Ground-state bootstrap of three coupled Kerr oscillators with one-photon driving

Bosonic modes a, b and c have, with no cut-off on the number of quanta,
  H = a†²a² − 0.5(a† + a) + b†²b² − 0.5(b† + b) + c†²c² − 0.5(c† + c) − 0.25(a†b + b†a) − 0.25(b†c + c†b) − 0.25(a†c + c†a).
Bound its lowest eigenvalue E₀ on both sides.

Bounds, including derived ones, are rounded outwards (lower ones down, upper ones up). Widths and growth factors come from the printed numbers, and keep two significant digits.

Means are taken in a ground state, averaged over (b, c) → (c, b), (a, b) → (b, a) and complex conjugation, so they are real. The equations of motion are
  [a, H] = 2a†a² − 0.25b − 0.25c − 0.5
  [b, H] = 2b†b² − 0.25a − 0.25c − 0.5
  [c, H] = 2c†c² − 0.25a − 0.25b − 0.5
Stationarity, ⟨[O, H]⟩ = 0, gives
  O = a: 2⟨a†a²⟩ − 0.25⟨b⟩ − 0.25⟨c⟩ − 0.5 = 0
  O = a²: 4⟨a†a³⟩ + 2⟨a²⟩ − 0.5⟨ab⟩ − 0.5⟨ac⟩ − ⟨a⟩ = 0
  O = ab: 2⟨a†a²b⟩ + 2⟨b†ab²⟩ − 0.25⟨a²⟩ − 0.25⟨ac⟩ − 0.25⟨b²⟩ − 0.25⟨bc⟩ − 0.5⟨a⟩ − 0.5⟨b⟩ = 0
  O = b: 2⟨b†b²⟩ − 0.25⟨a⟩ − 0.25⟨c⟩ − 0.5 = 0
  O = c: 2⟨c†c²⟩ − 0.25⟨a⟩ − 0.25⟨b⟩ − 0.5 = 0
No operator lowers the ground energy, so ⟨O†[H, O]⟩ ≥ 0:
  O = a: −2⟨a†²a²⟩ + 0.25⟨b†a⟩ + 0.25⟨c†a⟩ + 0.5⟨a⟩ ≥ 0
  O = a†: 2⟨a†²a²⟩ + 4⟨a†a⟩ − 0.25⟨b†a⟩ − 0.25⟨c†a⟩ − 0.5⟨a⟩ ≥ 0
  O = a†a: 0.25⟨b†a⟩ + 0.25⟨c†a⟩ + 0.5⟨a⟩ ≥ 0
  O = a†b: 2⟨a†²b†a²b⟩ − 2⟨a†b†²ab²⟩ + 0.25⟨a†b†a²⟩ + 4⟨a†b†ab⟩ + 0.25⟨a†c†ab⟩ − 0.25⟨b†²ab⟩ − 0.25⟨b†c†ab⟩ − 2⟨b†²b²⟩ + 0.5⟨a†ab⟩ − 0.5⟨b†ab⟩ + 0.25⟨b†a⟩ + 0.25⟨c†b⟩ + 0.5⟨b⟩ ≥ 0

By themselves, squares O†O with O above degree 2 add nothing, since their leading terms can't cancel. They count in the rows that impose both ⟨O†O⟩ ≥ 0 and ⟨O†[H, O]⟩ ≥ 0. The table has the least and greatest ⟨H⟩ that the constraints allow, for all O up to a degree, from exactly checked semidefinite duals. The width between them is relative to 0.597, the best upper bound's gain over the best coherent state, whose energy is about −2.146.

constraints | free moments | lower | upper | width | seconds
squares only | 28 | −2.7452 | none | — | 0.07
both, degree 2 | 44 | −2.7452 | −2.131 | 1.0 | 0.3
both, degree 3 | 155 | −2.7432289 | −2.743198 | 5.2×10⁻⁵ | 7

A trial state with 18 oscillator states a mode gives E₀ ≤ −2.7432274. With constraints left out at degree 3, each bound's distance from the opposite end of the best interval, [−2.7432289, −2.7432274], grows by the factor in brackets:

restriction | lower | upper
O above degree 2 only annihilates | −2.7447 (×980) | −2.701 (×1400)
O above degree 2 has at most one creation operator | −2.743310 (×55) | −2.7376 (×180)
no O above degree 2 mixes modes | −2.74375 (×350) | −2.732 (×360)
⟨O†[H, O]⟩ ≥ 0 only to degree 2, stationarity kept | −2.7432300 (×1.7) | −2.7395 (×120)
⟨O†O⟩ only to degree 2 | −2.7445 (×850) | −2.720 (×750)

With ⟨H⟩ at most the trial state's energy, the constraints bound other means, beside uncertified values.

mean of | certified at degree 3 | an optimum with squares only
a†a | [0.82852, 0.82853] | 0.83
a†²a² | [0.26563, 0.26565] | 0.26
a† + a | [1.64197, 1.64199] | 1.64
a†² + a² | [0.80269, 0.80271] | 0.80
a†b + b†a | [1.43622, 1.43624] | 1.44
a†b† + ab | [1.23714, 1.23717] | 1.23
a†b†ab | [0.64218, 0.64221] | 0.64

The best coherent state, rounded to a = 0.8, b = 0.8 and c = 0.8, gives E₀ ≤ −2.131. The ratio ⟨a†²a²⟩/⟨a†a⟩² is in [0.3869, 0.3870], so the number distribution is narrower than Poisson's. The variance of a + a† is in [0.7635, 0.7638], below the vacuum's 1. The covariance of a†a and b†b is negative, in [−0.04429, −0.04423].